Mean-field theory and entanglement in a compass model in a field on an open chain of five sites

Each site has a spin ½ with Pauli matrices X, Y, Z, and a string is a product of these. Is the lowest energy of a product of single-site states also a lower bound on the lowest eigenvalue E₀?
  (a) H = −3X₁X₂ − 3Y₂Y₃ − 3Z₃Z₄ − 3X₄X₅ − Z₁ − Z₂ − Z₃ − Z₄ − Z₅
  (b) H = −X₁X₂ − 4Y₂Y₃ − 4Z₃Z₄ − X₄X₅ − Z₁ − 2Z₂ − 2Z₃ − 2Z₄ − Z₅

Bounds are rounded outwards (lower ones down, upper ones up). Percentages come from the rounded numbers as printed.

(a) Such a product, with Bloch vectors (xᵢ, yᵢ, zᵢ), has the energy E = −3x₁x₂ − 3y₂y₃ − 3z₃z₄ − 3x₄x₅ − z₁ − z₂ − z₃ − z₄ − z₅. Each vector has length at most 1, so with one Lagrange multiplier for each site,
  L = 3(x₁² + z₁²) + 3(x₂² + y₂² + z₂²) + 4(y₃² + z₃²) + 5(x₄² + z₄²) + 2(x₅² + z₅²) ≤ 17,
and completing the squares gives
  2E + L + 167/66 = 3(x₁ − x₂)² + 3(y₂ − y₃)² + y₃² + (1/2)(−3x₄ + 2x₅)² + (1/2)x₄² + (1/2)(2z₅ − 1)² + (1/3)(3z₁ − 1)² + (1/3)(3z₂ − 1)² + (1/4)(4z₃ − 3z₄ − 1)² + (1/44)(11z₄ − 7)².
So every product of single-site states, and every mixture of them, has E ≥ −(17 + 167/66)/2 = −1289/132 ≥ −9.7652.

Now allow entanglement, and take these blocks side by side (unnormalized, with Z = 1 on ↑):
  4|↑↑↑⟩ − |↑↓↓⟩ + 2|↓↓↑⟩ on sites 1, 2 and 3, with ⟨Z₁⟩ = 13/21, ⟨Z₂⟩ = 11/21, ⟨Z₃⟩ = 19/21, ⟨X₁X₂⟩ = 16/21, ⟨Y₂Y₃⟩ = 8/21
  3|↑↑⟩ + |↓↓⟩ on sites 4 and 5, with ⟨Z₄⟩ = ⟨Z₅⟩ = 4/5, ⟨X₄X₅⟩ = 3/5
A term's mean is the product of its parts' means in the blocks. This gives ⟨H⟩ = −3·(16/21) − 3·(8/21) − 3·(19/21)·(4/5) − 3·(3/5) − 13/21 − 11/21 − 19/21 − 4/5 − 4/5 = −232/21 ≤ −11.0476. That is 13% deeper than the bound on products. So mean-field theory gives no lower bound, and every ground state is entangled.

On any set of mutually anticommuting strings P, Σ⟨P⟩² ≤ 1, because the operator Σ⟨P⟩P has the mean Σ⟨P⟩² and squares to that same number. These inequalities can be added with weights. The weighted sets
  1 × {X₁X₂, Z₁}
  2 × {X₁X₂, Y₂Y₃, Z₂}
  1 × {Y₂Y₃, Z₃}
  1 × {Y₂Y₃, Z₃Z₄}
  2 × {Z₃Z₄, X₄X₅}
  1 × {X₄X₅, Z₄}
  1 × {X₄X₅, Z₅}
add up to 3⟨X₁X₂⟩² + 4⟨Y₂Y₃⟩² + 3⟨Z₃Z₄⟩² + 4⟨X₄X₅⟩² + ⟨Z₁⟩² + 2⟨Z₂⟩² + ⟨Z₃⟩² + ⟨Z₄⟩² + ⟨Z₅⟩² ≤ 9. By Cauchy–Schwarz, with each squared coupling divided by its coefficient in that sum,
  ⟨H⟩² ≤ 9·(9/3 + 9/4 + 9/3 + 9/4 + 1 + 1/2 + 1 + 1 + 1) = 135,
so all states have ⟨H⟩ ≥ −3√15 ≥ −11.6190.

Hence −11.6190 ≤ E₀ ≤ −11.0476, a gap of 5.2% of the trial energy's depth below the spectrum's mean (at 0). Numerically (uncertified) E₀ ≈ −11.1385, so the lower bound has 84% of the slack.

(b) Here E = −x₁x₂ − 4y₂y₃ − 4z₃z₄ − x₄x₅ − z₁ − 2z₂ − 2z₃ − 2z₄ − z₅. With
  L = (x₁² + z₁²) + 3(x₂² + y₂² + z₂²) + 7(y₃² + z₃²) + 6(x₄² + z₄²) + (x₅² + z₅²) ≤ 18,
we have
  2E + L + 256/39 = (x₁ − x₂)² + 2x₂² + (−x₄ + x₅)² + 5x₄² + (z₁ − 1)² + (z₅ − 1)² + (1/3)(3y₂ − 4y₃)² + (5/3)y₃² + (1/3)(3z₂ − 2)² + (2/3)(−2z₃ + 3z₄ − 1)² + (1/39)(13z₃ − 10)².
So every product of single-site states has E ≥ −(18 + 256/39)/2 = −479/39 ≥ −12.2821.

Now allow entanglement, and start from the state with Z₁ = Z₂ = Z₃ = Z₄ = Z₅ = 1. With c = cos θ and s = sin θ, U = exp(iθG/2) has U†PU = cP + i·sPG if P anticommutes with G. Apply U in turn for
  G = X₂Y₃, c₁ = 15/17, s₁ = 8/17
  G = X₁Y₂, c₂ = 24/25, s₂ = −7/25
Only products of the fixed strings have nonzero means in the starting state, so ⟨X₁X₂⟩ = −c₁s₂ = 21/85, ⟨Y₂Y₃⟩ = s₁ = 8/17, ⟨Z₃Z₄⟩ = ⟨Z₃⟩ = c₁ = 15/17, ⟨X₄X₅⟩ = 0, ⟨Z₁⟩ = c₂ = 24/25, ⟨Z₂⟩ = c₁c₂ = 72/85, ⟨Z₄⟩ = ⟨Z₅⟩ = 1. This gives ⟨H⟩ = −21/85 − 4·(8/17) − 4·(15/17) − 24/25 − 2·(72/85) − 2·(15/17) − 2 − 1 = −5558/425 ≤ −13.0776. That is 6.5% deeper than the bound on products, so the ground state is entangled.

The weighted sets
  1 × {X₁X₂, Z₁}
  2 × {X₁X₂, Y₂Y₃, Z₂}
  2 × {Y₂Y₃, Z₃}
  4 × {Y₂Y₃, Z₃Z₄}
  2 × {X₄X₅, Z₄}
  1 × {X₄X₅, Z₅}
add up to 3⟨X₁X₂⟩² + 8⟨Y₂Y₃⟩² + 4⟨Z₃Z₄⟩² + 3⟨X₄X₅⟩² + ⟨Z₁⟩² + 2⟨Z₂⟩² + 2⟨Z₃⟩² + 2⟨Z₄⟩² + ⟨Z₅⟩² ≤ 12. By Cauchy–Schwarz,
  ⟨H⟩² ≤ 12·(1/3 + 16/8 + 16/4 + 1/3 + 1 + 4/2 + 4/2 + 4/2 + 1) = 176,
so all states have ⟨H⟩ ≥ −4√11 ≥ −13.2665.

Hence −13.2665 ≤ E₀ ≤ −13.0776, a gap of 1.4% of the trial energy's depth below the spectrum's mean (at 0). Numerically E₀ ≈ −13.1658, so the lower bound has 53% of the slack.